Ground-state bootstrap of a loop of three Josephson junctions

Superconducting islands 1 and 2 and the ground, 0, are joined by the junctions 1–0 (area 0.5), 1–2 (flux phase π) and 2–0. A junction of the default area, 1, has capacitance C and Josephson energy 15, in units of e²/2C. A further capacitance C joins each of 1–0 and 2–0. H = 4nᵀc⁻¹n + V, where c is the capacitance matrix in units of C, nⱼ = −i ∂/∂φⱼ counts Cooper pairs, with no cut-off, and
  V = −7.5 cos φ₁ − 15 cos φ₂ + 15 cos(φ₁ − φ₂).
Bound the ground energy E₀ on both sides.

Bounds, including derived ones, are rounded outwards (lower ones down, upper ones up). Gaps and growth factors come from the printed numbers.

Here c = [2.5, −1; −1, 3], so the charging energy is (24n₁² + 16n₁n₂ + 20n₂²)/13. The ground state is invariant under (φ₁, φ₂) → (−φ₁, −φ₂). For an angle θ, write i[H, θ] = 2κm with [θ, m] = i, and V′ = i[m, V]. The stationarity of m sin tθ is the recursion 2κt⟨m cos tθ m⟩ = ⟨V′ sin tθ⟩ − ½κt³⟨cos tθ⟩. For instance, at t = 1:
  θ = φ₁: κ = 24/13, m = (3n₁ + n₂)/3, V′ = 7.5 sin φ₁ + 5 sin φ₂ − 10 sin(φ₁ − φ₂)
    ⟨m cos θ m⟩ = (195 − 48⟨cos φ₁⟩ − 260⟨cos φ₂⟩ − 195⟨cos 2φ₁⟩ − 130⟨cos(φ₁ + φ₂)⟩ + 130⟨cos(φ₁ − φ₂)⟩ + 260⟨cos(2φ₁ − φ₂)⟩)/192
  θ = φ₁ − φ₂: κ = 28/13, m = (4n₁ − 3n₂)/7, V′ = (30 sin φ₁ − 45 sin φ₂ − 105 sin(φ₁ − φ₂))/7
    ⟨m cos θ m⟩ = (−1365 + 585⟨cos φ₁⟩ + 390⟨cos φ₂⟩ − 196⟨cos(φ₁ − φ₂)⟩ − 390⟨cos(2φ₁ − φ₂)⟩ − 585⟨cos(φ₁ − 2φ₂)⟩ + 1365⟨cos(2φ₁ − 2φ₂)⟩)/784
  θ = φ₂: κ = 20/13, m = 0.4n₁ + n₂, V′ = 3 sin φ₁ + 15 sin φ₂ + 9 sin(φ₁ − φ₂)
    ⟨m cos θ m⟩ = (195 − 117⟨cos φ₁⟩ − 20⟨cos φ₂⟩ − 39⟨cos(φ₁ + φ₂)⟩ + 39⟨cos(φ₁ − φ₂)⟩ − 195⟨cos 2φ₂⟩ + 117⟨cos(φ₁ − 2φ₂)⟩)/80

For a real periodic F, H is the local energy ε = (H exp F)/exp F plus a positive form in the operators ∂ⱼ − ∂ⱼF. Take
  F = 0.5 cos φ₁ + 1.7 cos φ₂ − 1.5 cos(φ₁ − φ₂)
  ∂₁F = −0.5 sin φ₁ + 1.5 sin(φ₁ − φ₂)
  ∂₂F = −1.7 sin φ₂ − 1.5 sin(φ₁ − φ₂)
  ε = (−634 − 549 cos φ₁ − 1490 cos φ₂ + 30 cos 2φ₁ + 68 cos(φ₁ + φ₂) + 1462 cos(φ₁ − φ₂) + 289 cos 2φ₂ − 120 cos(2φ₁ − φ₂) − 306 cos(φ₁ − 2φ₂) + 315 cos(2φ₁ − 2φ₂))/130
A sum of squares proves ε ≥ −17.9, so E₀ ≥ −17.9. With more harmonics,
  F = 0.47 cos φ₁ + 2.22 cos φ₂ − 1.97 cos(φ₁ − φ₂) − 0.1 cos 2φ₂ + 0.07 cos(φ₁ − 2φ₂) − 0.09 cos(2φ₁ − 2φ₂)
  ε = (−536487 − 163936 cos φ₁ − 606948 cos φ₂ + 11094 cos 2φ₁ + 18096 cos(φ₁ + φ₂) + 582956 cos(φ₁ − φ₂) + 205104 cos 2φ₂ − 50096 cos(2φ₁ − φ₂) − 3760 cos(φ₁ + 2φ₂) − 226676 cos(φ₁ − 2φ₂) − 44400 cos 3φ₂ + 222579 cos(2φ₁ − 2φ₂) + 48504 cos(φ₁ − 3φ₂) + 2000 cos 4φ₂ − 6768 cos(3φ₁ − 2φ₂) − 51556 cos(2φ₁ − 3φ₂) − 2240 cos(φ₁ − 4φ₂) + 49644 cos(3φ₁ − 3φ₂) + 3042 cos(2φ₁ − 4φ₂) − 2520 cos(3φ₁ − 4φ₂) + 2268 cos(4φ₁ − 4φ₂))/65000
Now ε ≥ −17.53, so E₀ ≥ −17.53.

At level L, an operator O combines products of up to L of V's exponentials, and of up to L − 1 with one nⱼ. Every state has ⟨O†O⟩ ≥ 0, and the ground state is stationary and has ⟨O†[H, O]⟩ ≥ 0 too. The least and greatest ⟨H⟩ that they allow bound E₀, by exactly checked semidefinite duals. The gap is from the lower bound to the best trial energy, relative to the zero-point energy, E₀ − min V ≈ 5.15.

L | operators | lower, from ⟨O†O⟩ alone | lower | upper | gap | seconds
1 | 9 | −17.91 | −17.78 | none | 0.084 | 0.07
2 | 33 | −17.370 | −17.3537 | −16.55 | 0.0010 | 0.4
3 | 75 | −17.3515 | −17.34858 | −17.311 | 2.8×10⁻⁵ | 5
4 | 135 | −17.34931 | −17.3484404 | −17.336 | 1.1×10⁻⁶ | 42

Trial states give E₀ ≤ −15.51 (a product state) and E₀ ≤ −17.3484347 (all |nⱼ| ≤ 15). With constraints left out at level 2:

restriction | lower | distance from the best trial energy grows by
only multiples of one term's angle | −17.3567 | ×1.6
⟨O†[H, O]⟩ ≥ 0 only at level 1, stationarity kept | −17.369 | ×3.9
no product of two exponentials | −17.382 | ×6.4
no new operator uses φ₁ − φ₂ | −17.388 | ×7.5
no new operator uses φ₂ | −17.381 | ×6.2

The constraints bound other means too. The last two columns are uncertified.

mean of | certified at level 2, with ⟨H⟩ ≤ the trial energy | an optimum of ⟨O†O⟩ ≥ 0 at level 1 | product state
cos φ₁ | [−0.6342, −0.6298] | −0.52 | −0.81
cos(φ₁ − φ₂) | [−0.8087, −0.8055] | −0.78 | −0.74
cos φ₂ | [0.8357, 0.8378] | 0.81 | 0.92
n₁² | [0.599, 0.612] | 0.47 | 0.58
n₁n₂ | [−0.6915, −0.6824] | −0.59 | 0 within 10⁻⁴
n₂² | [1.4940, 1.5030] | 1.29 | 1.42

The mean of −7.5 cos φ₁ is provably positive, so that term is frustrated. O = 0.8 sin φ₁ − sin φ₂ + 0.7 sin(φ₁ − φ₂) has zero mean, ⟨O[H, O]⟩ ≤ 3.044 and ⟨O²⟩ ≥ 1.409, so E₁ − E₀ ≤ 2.161 (diagonalization gives 1.989). With a flux phase of 0 on junction 1–2 instead, level 2 and a trial state put E₀ in [−29.49567, −29.49482], lower by at least 12.1. With a flux phase of π/2 on junction 1–2 instead, level 2 and a trial state put E₀ in [−25.56951, −25.56880], lower by at least 8.22.